Free energy of the spin-½ Heisenberg ferromagnet in a field on the honeycomb lattice with third neighbours at T = 5

The infinite honeycomb lattice with third neighbours has sites A and B in each cell (x,y). The bonds are A–B, A–B(−1,0), A–B(0,−1), A–B(−1,−1), A–B(−1,1), A–B(1,−1) and their translates, where a bare letter means cell 0. Each site has Pauli matrices σ = (X, Y, Z), and H is the sum of −σᵢ·σⱼ over bonds and −Zᵢ over sites. Bound f = −T ln tr e^(−H/T) per site.

Bounds are rounded outwards (lower ones down, upper ones up). Gaps and their scale Δ come from the printed numbers, and Δ is rounded up.

Cover the lattice with copies of a tile of N sites. The product of their Gibbs states gives Nf ≤ −T ln tr e^(−H_tile/T) + ⟨cut bonds⟩ (Gibbs–Bogoliubov). For a lower bound, put bonds related by H's symmetries in one class, and divide each coupling in the tile by the share of its class that the tiles keep. H is then the mean of that tiling's symmetric images, and as f is concave in H, Nf is at least the scaled tile's free energy.

The tile 1 = A, 2 = B has these levels, with Sᶻ = ΣZᵢ/2.
total spin 0: 3
total spin 1: −1
These are without the field, which adds −2 Sᶻ.
The trace is e^(3/5) + e^(1/5) + e^(−1/5) + e^(−3/5) ≈ 4.4111, and the cut bonds add −0.2587, so f ≤ −3.8396. It lacks a class of bond, and so gives no lower bound.

The tile 1 = B(−1,0), 2 = A, 3 = B(−1,1), 4 = A(0,1), repeated by (1,0) and (0,2), has these levels.
total spin 0: 0, 8
total spin 1: 0 (×2), 4
total spin 2: −4
These are without the field, which adds −2 Sᶻ.
The trace is e^(8/5) + e^(6/5) + e^(4/5) + 3e^(2/5) + 4 + … ≈ 21.94, and the cut bonds add −0.573, so f ≤ −4.0036. Scaling 1–2, 2–3, 1–4, 3–4 by 3 makes the trace e^(16/5) + e^(14/5) + e^(12/5) + e^(2) + e^(8/5) + … ≈ 71.96, so f ≥ −5.3452.

The tile 1 = B(0,−1), 2 = A(1,−1), 3 = B(1,−1), 4 = A, 5 = B, 6 = A(1,0), repeated by (3,0) and (1,1), has these levels.
total spin 0: 3 (×4), 15
total spin 1: −1 (×4), 5 (×4), 11
total spin 2: −3 (×4), 3
total spin 3: −9
These are without the field, which adds −2 Sᶻ.
The trace is e^(3) + e^(13/5) + e^(11/5) + e^(9/5) + 5e^(7/5) + … ≈ 125.66, and the cut bonds add −0.9248, so f ≤ −4.1821. Scaling 1–2, 2–3, 1–4, 4–5, 3–6, 5–6 by 3/2 and 3–4, 2–5, 1–6 by 3 makes the trace e^(24/5) + e^(22/5) + e^(4) + e^(18/5) + e^(16/5) + … ≈ 468.8, so f ≥ −5.1252.

These are the bounds from the most compact tiles found, with times that leave out that search.
N | bonds kept | f ≥ | f ≤ | time
2 | 1 of 6 | – | −3.8396 | 0.01 s
4 | 4 of 12 | −5.3452 | −4.0036 | 0.01 s
6 | 9 of 18 | −5.1252 | −4.1821 | 0.02 s
10 | 17 of 30 | −4.9998 | −4.2510 | 0.2 s
12 | 21 of 36 | −4.9561 | −4.2659 | 4 s

Now order the sites by y, then x, then letter. Give each a shield, a few earlier sites, and let h be its bonds to earlier sites plus its field. By strong subadditivity, f is at least the mean over sites of ⟨h⟩ − T[S(site and shield) − S(shield)]. Each term alone is at least −T ln λmax(R), where R is e^(−h/T) traced over the site.
A has the earlier neighbours B(−1,0), B(1,−1), B(0,−1), B(−1,−1), and R spans 2.040 to 3.315. Its shield then grows by A(1,−1).
B has the earlier neighbours A, A(1,−1), and R has eigenvalues 2.040, 2.175, 2.331, 2.491. Its shield then grows by B(−1,0), B(2,−1), B(1,−1).
So −(5/2) ln(3.315 × 2.491) gives f ≥ −5.28. The Markov entropy decomposition instead minimizes that mean over density matrices that agree wherever their images under H's symmetries overlap, with shields grown to k sites. Its gap to the best tiling's f ≤ −4.2659 is given relative to Δ = 1.27, the most that the best lower bound lets f lie below −T ln 2.
k | unknown averages | f ≥ | gap/Δ | time
2 | 118 | −4.9597 | 55% | 0.5 s
3 | 139 | −4.8034 | 42% | 0.3 s
4 | 242 | −4.7740 | 40% | 0.7 s
5 | 932 | −4.7338 | 37% | 6 s

These are some uncertified averages in the density matrices that attain those bounds, with a dash where none of them holds the sites.
average | k = 2 | k = 3 | k = 5
⟨XX⟩ on A, B | 0.203 | 0.170 | 0.142
⟨ZZ⟩ on A, B | 0.364 | 0.401 | 0.419
⟨XX⟩ on A, B(−1,−1) | 0.203 | 0.181 | 0.155
⟨ZZ⟩ on A, B(−1,−1) | 0.364 | 0.403 | 0.425
⟨Z⟩ on A | 0.465 | 0.537 | 0.578
⟨ZZ⟩ on B(−1,0), B(1,−1) | 0.417 | 0.445 | 0.386
⟨ZZ⟩ on B(−1,0), B(0,−1) | 0.416 | 0.398 | 0.391
⟨ZZ⟩ on B(1,−1), B(−1,−1) | 0.417 | 0.435 | 0.470
⟨ZZ⟩ on A(1,−1), B(−1,0) | – | 0.435 | 0.421

With translations as the only lattice symmetry, k = 4 gives −4.8377. For comparison, the high-temperature series −T ln 2 − 5T⁻¹ − (29/3)T⁻³ is no bound. It is set beside the bounds on f here.
T | k = 4 ≥ | tiles ≤ | series
20 | −14.142 | −14.023 | −14.114
10 | −7.519 | −7.270 | −7.441
5 | −4.774 | −4.265 | −4.543
5/2 | −4.128 | −3.685 | −4.352
5/4 | −4.023 | −3.894 | −9.816